22 strictly correlated dipoles in a harmonic dot

In the continuous plane, 22 dipoles have the angle-averaged density ρ of oscillator orbitals of unit length, with four internal states. By radial nodes and angular momentum, the occupations are 4 in (0, 0), 8 in (0, 1), 4 in (1, 0) and 6 in (0, 2). Pairs at distance d repel with w = 1/d³. V is the least mean repulsion of any plan, a joint distribution of the 22 positions with density ρ.

Bounds on V are rounded outwards (lower ones down, upper ones up), and percentages come from the printed numbers unless stated otherwise.

A first bound uses only ∫r²ρ = 4·1 + 8·2 + 4·3 + 6·3 = 50. As Σ_{i<j} d² = 22Σ|r_i|² − |Σr_i|², the mean d² of the 231 pairs is at most (2/21)·50 ≈ 4.76, and since w is falling and convex in d², V is at least 231 times w at that d²: V ≥ 22.

Upper bounds. The mean number N(r) within r is 1, 2, … at r = 0.364, 0.530, 0.664, 0.782, 0.887, 0.983, 1.07, 1.15, 1.23, 1.31, 1.38, 1.45, 1.53, 1.60, 1.68, 1.76, 1.85, 1.94, 2.06, 2.20, 2.42. Cut ρ into 2200 thin annuli of equal weight, deal them into 100 equally likely configurations, optimize each one's angles and rotate it at random. Placing dipoles at N(r) = t, 1 + t, 2 + t, … for 0 < t < 1 gives V ≤ 110.59, the zigzag t, 2 − t, 2 + t, 4 − t, 4 + t, … gives 109.04, and annealing the deal gives 108.14 (13 s).

Lower bounds. Suppose w ≥ g = u(r) + u(r′) + Σ_{l≤L} K_l(r, r′) cos lθ at all radii and mutual angles θ, where each kernel K_l is positive semidefinite. Summed over all pairs and self-pairs, its term is a sum of squared multipole moments, which average at least those of ρ (zero for l > 0). So V ≥ 21∫ρu + ½∬ρρK₀ − ½Σ∫ρK_l(r, r). A semidefinite program finds g in 22 radial splines, and interval arithmetic checks it everywhere, lowering it slightly where needed. Gaps to the best plan are relative to its repulsion:
L | unknowns | V ≥ | gap | time | g at r = r′ = 1.4
0 | 253 | 25.86 | 76% | 5 s | 0.0456
1 | 506 | 51.52 | 52% | 8 s | 0.1277 + 0.1607 cos θ
2 | 759 | 71.17 | 34% | 8 s | 0.2525 + 0.4161 cos θ + 0.2091 cos 2θ
3 | 1012 | 85.47 | 21% | 11 s | 0.4083 + 0.7006 cos θ + 0.4541 cos 2θ + 0.2048 cos 3θ
4 | 1265 | 94.95 | 12% | 15 s | 0.5824 + 1.0121 cos θ + 0.7304 cos 2θ + 0.4337 cos 3θ + 0.1785 cos 4θ
6 | 1771 | 104.41 | 3.4% | 27 s | 0.9133 + 1.6018 cos θ + 1.2269 cos 2θ + 0.8494 cos 3θ + 0.5239 cos 4θ + 0.2740 cos 5θ + 0.1067 cos 6θ
8 | 2277 | 107.06 | 1.0% | 40 s | 1.1267 + 1.9747 cos θ + 1.5584 cos 2θ + 1.1312 cos 3θ + 0.7619 cos 4θ + 0.4664 cos 5θ + 0.2523 cos 6θ + 0.1159 cos 7θ + 0.0347 cos 8θ
12 | 3289 | 107.33 | 0.75% | 92 s | 1.1632 + 2.0360 cos θ + 1.6136 cos 2θ + 1.1837 cos 3θ + 0.8052 cos 4θ + 0.5042 cos 5θ + 0.2849 cos 6θ + 0.1392 cos 7θ + 0.0535 cos 8θ + 0.0131 cos 9θ + 0.0014 cos 10θ + 0.0011 cos 11θ + 0.0008 cos 12θ

So 107.33 ≤ V ≤ 108.14. What follows is uncertified. In the best plan, multipole fluctuations account for 3% of the unrounded gap (l = 0), 5% (l = 1), 4% (l = 2), 3% (l = 3), 4% (l = 4), 4% (l = 5) and 2% (l = 7). The rest is any other l, w − g on the plan's pairs, and discretization.

The bound's derivative approximates the Kantorovich potential v = δV/δρ; a trap −v would balance the repulsion. The last three columns are averages over the best plan, for a dipole at r and for the count within r:
r | N(r) | ρ | v − v(2.8) | outward force | distance to nearest neighbour | count's variance
0.16 | 0.20 | 2.5 | 25.2 | 4.3 | 0.71 | 0.2
0.28 | 0.60 | 2.4 | 24.4 | 7.4 | 0.69 | 0.2
0.65 | 2.89 | 1.9 | 20.6 | 11 | 0.71 | 0.2
0.91 | 5.23 | 1.8 | 17.7 | 11 | 0.73 | 1.0
1.1 | 7.33 | 1.7 | 15.5 | 12 | 0.77 | 0.5
1.3 | 9.89 | 1.6 | 12.9 | 14 | 0.79 | 0.9
1.5 | 12.63 | 1.5 | 10.0 | 14 | 0.79 | 0.5
1.6 | 13.98 | 1.3 | 8.62 | 14 | 0.83 | 0.7
1.8 | 16.48 | 1.0 | 6.02 | 12 | 0.87 | 0.8
2.1 | 19.33 | 0.56 | 3.09 | 7.7 | 0.96 | 0.6
2.6 | 21.49 | 0.12 | 0.523 | 3.2 | 1.3 | 0.4
2.8 | 21.78 | 0.055 | 0 | 2.3 | 1.4 | 0.3

How closely the rounded series for g follow w at r = r′ = 1.4 (rounded and not yet lowered, they can slightly exceed it):
θ | w | L = 1 | L = 2 | L = 4 | L = 12
15° | 20.4849 | 0.2829 | 0.8355 | 2.5885 | 5.8222
30° | 2.6275 | 0.2669 | 0.7174 | 1.7349 | 2.4642
45° | 0.8128 | 0.2413 | 0.5467 | 0.8129 | 0.7638
60° | 0.3644 | 0.2081 | 0.3560 | 0.2003 | 0.3555
75° | 0.2019 | 0.1693 | 0.1791 | −0.0056 | 0.1935
90° | 0.1288 | 0.1277 | 0.0434 | 0.0305 | 0.1228
105° | 0.0912 | 0.0861 | −0.0363 | 0.0838 | 0.0905
120° | 0.0701 | 0.0474 | −0.0601 | 0.0556 | 0.0686
150° | 0.0505 | −0.0115 | −0.0033 | −0.0182 | 0.0503
180° | 0.0456 | −0.0330 | 0.0455 | 0.0455 | 0.0453

Each program's dual is a relaxed pair distribution. In any plan 22 + 2⟨Σ_{i<j} cos lθ⟩ is a mean square, but these distributions need to keep it nonnegative only for l ≤ L:
l | L = 1 | L = 2 | L = 4 | L = 12 | plan
1 | 0.1 | 0.5 | 0.1 | 0.2 | 0.5
2 | −431 | 0.4 | 1.7 | 0.3 | 0.7
3 | 81 | −414 | 1.7 | 3 | 2.5
4 | 457 | 100 | 1.4 | 5 | 4
5 | −74 | 57 | −353 | 1.8 | 1.5
6 | −385 | 414 | 122 | 5 | 10